Anharmonic zero-point energy of IBS

In dimensionless normal coordinates q ∈ ℝ⁴, without rotational and Coriolis terms, model IBS by H = Σωᵢ(pᵢ² + qᵢ²)/2 + V₃ + V₄ + 0.15Σqᵢ⁶, with pᵢ = −i∂ᵢ. In cm⁻¹, ω₁ = 1325 (B–S stretch), ω₂ = 355 (B–I stretch), ω₃ = 273 (bend) and ω₄ = 273 (bend), and

V₃ = −40q₁³ − 63q₁²q₂ + 17q₁q₂² + 64(q₁q₃² + q₁q₄²) − 9.7q₂³ + 30(q₂q₃² + q₂q₄²),
V₄ = 3.2q₁⁴ + 3.3q₁²q₂² − 16(q₁²q₃² + q₁²q₄²) + 0.36q₂⁴ − 2.5(q₂²q₃² + q₂²q₄²) + 3(q₃⁴ + q₄⁴) + 6q₃²q₄².

These are the leading terms, rounded, of a fit to B3LYP/def2-TZVPP gradients, and the sextic wall is added by hand. Bound the lowest eigenvalue E. All claims are about this model, not about experiment.

Bounds, including any figure marked "at least", are rounded outwards (lower ones down, upper ones up), and the threshold for t is rounded up. Widths and percentages come from the printed numbers.

The wall is needed. Without it, the potential along q = t(−1, 0, 1, 0) is 799t² − 24t³ − 9.8t⁴, negative beyond t = 7.89, so a wave packet moved out there has arbitrarily low energy.

The harmonic ground state has energy 1113, plus ¾(3.2 + 0.36 + 6) + ¼(3.3 − 32 − 5 + 6) = 0.245 from V₄ and 1.125 from the wall. So E ≤ 1114.37. At second order, V₃'s mean slopes lower this by 12.5²/2650 + 16.05²/710 = 0.4218, and its three-quantum states by 2.3279 (0.5473 from q₁q₃²). The result, 1111.6203, is no bound.

For polynomials Wᵢ(q), ‖(∂ᵢ + Wᵢ)ψ‖² ≥ 0 says that pᵢ² ≥ ∂ᵢWᵢ − Wᵢ². So E ≥ L if the potential plus Σωᵢ(∂ᵢWᵢ − Wᵢ²)/2 − L is a sum of squares. A semidefinite program finds W and Gram matrices of sizes 16, 8, 8 and 3, which are then made exact and checked. The slack is the distance from L to the best upper bound, 1111.543, relative to the 2.83 by which the harmonic state lies above that.

terms in Wᵢ | coefficients | L | slack | time
linear | 8 | 683.0 | 15100% | 100 ms
linear, and qᵢ², qᵢ³ | 14 | 1000.3 | 3930% | 100 ms
any quadratic (without qᵢ³) | 22 | 986.9 | 4400% | 100 ms
cubic in qᵢ and one other mode | 42 | 1110.91 | 22% | 100 ms
any cubic | 48 | 1110.97 | 20% | 100 ms

Ritz's method gives E ≤ 1113.91 with up to 2 quanta (15 states), 1111.556 with up to 4 quanta (70 states), 1111.545 with up to 6 quanta (210 states) and 1111.543 with up to 14 quanta (3060 states).

The last certificate's largest terms are

W₁ ≈ 0.9978q₁ − 0.0444q₁q₂ + 0.0333q₃² + 0.0333q₄² − 0.03q₁²
W₂ ≈ 1.004q₂ − 0.0623 + 0.0362q₃² + 0.0362q₄² − 0.027q₂²
W₃ ≈ 0.9984q₃ + 0.0751q₁q₃ + 0.0616q₂q₃ − 0.0206q₁²q₃ + 0.0088q₃³
W₄ ≈ 0.9984q₄ + 0.0751q₁q₄ + 0.0616q₂q₄ − 0.0206q₁²q₄ + 0.0088q₄³

To first order, 64q₁q₃² calls for 2·64/1871 = 0.068 as the coefficient of q₁q₃ in W₃; the optimum has 0.075. The dual program is a relaxation: it minimizes the energy over moments of q that obey just these inequalities. The next table gives the fall in L when one Wᵢ alone is kept linear, and uncertified moments for linear W / cubic W / the best Ritz state.

mode | loss | ⟨q⟩ | ⟨q²⟩ | ⟨q⁴⟩
1 (1325) | 180 | −0.113 / −0.010 / −0.010 | 0.864 / 0.506 / 0.505 | 22.75 / 0.78 / 0.76
2 (355) | 8.0 | 0.009 / 0.046 / 0.045 | 0.576 / 0.507 / 0.505 | 9.68 / 0.77 / 0.77
3 (273) | 0.87 | 0 | 0.950 / 0.500 / 0.498 | 26.07 / 0.76 / 0.74
4 (273) | 0.87 | 0 | 0.950 / 0.500 / 0.498 | 26.07 / 0.76 / 0.74

Of the first row's slack, the second row (one-mode terms) removes 74%, and the fourth (those and pairs of modes) 99.85%. For this model of IBS, 1110.97 ≤ E ≤ 1111.543, a width of 0.052% of E. The harmonic value 1113 is too high by at least 1.4, and the second-order one is too high by at least 0.077. With the wall raised from 0.15, the same methods give [1112.3, 1113.8] (width 1.5) at 0.45 and [1116.9, 1120.9] (width 4.0) at 1.5.

Gaps and ratios use the printed bounds unless stated. Intermediate decimals and uncertified values are each rounded from full precision. The final lower bound is the row 'any cubic', and needs its whole certificate, not just the terms printed.